Sharing out the kinetic energy in LiH₈¹⁰⁺ as a centred square antiprism

Nucleus 1 (charge 3) is at (0,0,0); nuclei 2–5 (charge 1) are at height z = 1.2, 1.05 from the z axis, at azimuths 0°, 90°, 180° and 270°; nuclei 6–9 (charge 1) are at height z = −1.2, 1.05 from the z axis, at azimuths 45°, 135°, 225° and 315°. They are held fixed. An electron in ℝ³, at distances r₁, …, r₉ from them, has H = −½Δ − 3/r₁ − 1/r₂ − … − 1/r₉ in atomic units. How well do fragments of fewer than 9 nuclei bound its ground energy E from below?

Bounds are rounded outwards (lower ones down, upper ones up). Gaps, and the percentages of them closed, come from the printed bounds.

The point group D₄d makes the sites within {2–9} equivalent. The distances are
site | to 1 | to 2–9
1 | – | 1.59 (×8)
2 | 1.59 | 1.48 (×2), 2.1, 2.53 (×2), 3.09 (×2)

If H is an average of Hamiltonians with charges on fewer sites, E is at least the average of their ground energies, since H's ground state is a trial state for each of these fragments. If each fragment's weight is shared among its images under D₄d, it's enough to match the total charges 3 on {1} and 8 on {2–9}. Single atoms do best with charge 11 each and the weights 3/11 and 8/11, which gives E ≥ −60.5. For more sites, a search with linear programs picks weights, and charges in steps of 0.5. Beyond pairs it skips some sets of sites, favouring the most spread out. Pairs are certified in spheroidal coordinates, larger fragments by Birman–Schwinger.

With nearest-neighbour pairs:
−½Δ − 5.5/r₁ − 5.5/r₂ (sites 1.59 apart) ≥ −18.62, weight 6/11
−½Δ − 5.5/r₂ − 5.5/r₃ (sites 1.48 apart) ≥ −18.90, weight 5/11
The charges add up: (6/11)(5.5) = 3 on {1}; (6/11)(5.5) + (5/11)(11) = 8 on {2–9}. So E ≥ −(6/11)(18.62) − (5/11)(18.90) ≥ −18.75.

With all pairs:
−½Δ − 5.5/r₁ − 5.5/r₂ (sites 1.59 apart) ≥ −18.62, weight 6/11
−½Δ − 5.5/r₂ − 5.5/r₇ (sites 3.09 apart) ≥ −16.91, weight 5/11
The charges add up: (6/11)(5.5) = 3 on {1}; (6/11)(5.5) + (5/11)(11) = 8 on {2–9}. So E ≥ −(6/11)(18.62) − (5/11)(16.91) ≥ −17.85.

With triples:
−½Δ − 3.5/r₁ − 3.5/r₂ − 3.5/r₇ (sites 1.59, 1.59, 3.09 apart) ≥ −10.60, weight 10/21
−½Δ − 4/r₁ − 4/r₂ − 4/r₇ ≥ −13.10, weight 1/3
−½Δ − 3.5/r₂ − 3.5/r₄ − 3.5/r₆ (sites 2.1, 2.53, 3.09 apart) ≥ −9.35, weight 4/21
The charges add up: (10/21)(3.5) + (1/3)(4) = 3 on {1}; (10/21)(7) + (1/3)(8) + (4/21)(10.5) = 8 on {2–9}. So E ≥ −(10/21)(10.60) − (1/3)(13.10) − (4/21)(9.35) ≥ −11.20.

With quadruples:
−½Δ − 3/r₁ − 2.5/r₂ − 2.5/r₃ − 3/r₈ (sites 1.59, 1.59, 1.59, 1.48, 3.09, 3.09 apart) ≥ −9.64, weight 1
Its images average to H, so E ≥ −9.64.

All 9 nuclei together, with 17 Sturmian shells each, give −9.542 ≤ E ≤ −9.488 in 3.8 s. Gaps are measured from −9.488.
fragments | site sets tried | lower | gap/(−E) | previous gap closed | added time
atoms | 2 | −60.5 | 538% | – | –
nearest-neighbour pairs | 2 | −18.75 | 98% | 82% | 0.2 s
all pairs | 5 | −17.85 | 88% | 10% | 0.4 s
triples | 7 | −11.20 | 18% | 80% | 21 s
quadruples | 7 | −9.64 | 1.6% | 91% | 15 s
About 38% of the last gap is slack in the fragments' own floors, judging by uncertified energies.

By weight, the chosen pairs are 2.27 apart, against 2.16 over all 36 pairs. Searching again without one pair and its equivalents takes −17.85 to −25.80 for {1,2} and −18.03 for {2,7}. The pair bound lets each fragment choose its own state, with these uncertified moments:
state | ⟨−½Δ⟩ | ⟨1/r⟩ at 1 | ⟨1/r⟩ at 2–9
{1,2}, charges 5.5, 5.5 | 14.9 | 3.05 | 3.05
{2,7}, charges 5.5, 5.5 | 15.1 | – | 2.91
all 9 | 4.5 | 3.00 | 0.628
On average they pay 15.0 of kinetic energy for 32.9 of attraction, where the real state pays 4.5 for 14.0.

The nuclei repel by at least 28.09, so the −18.75 from nearest-neighbour pairs, unlike the atoms' bound, puts this geometry above −4.5, the energy of Li²⁺ and 8 distant bare nuclei.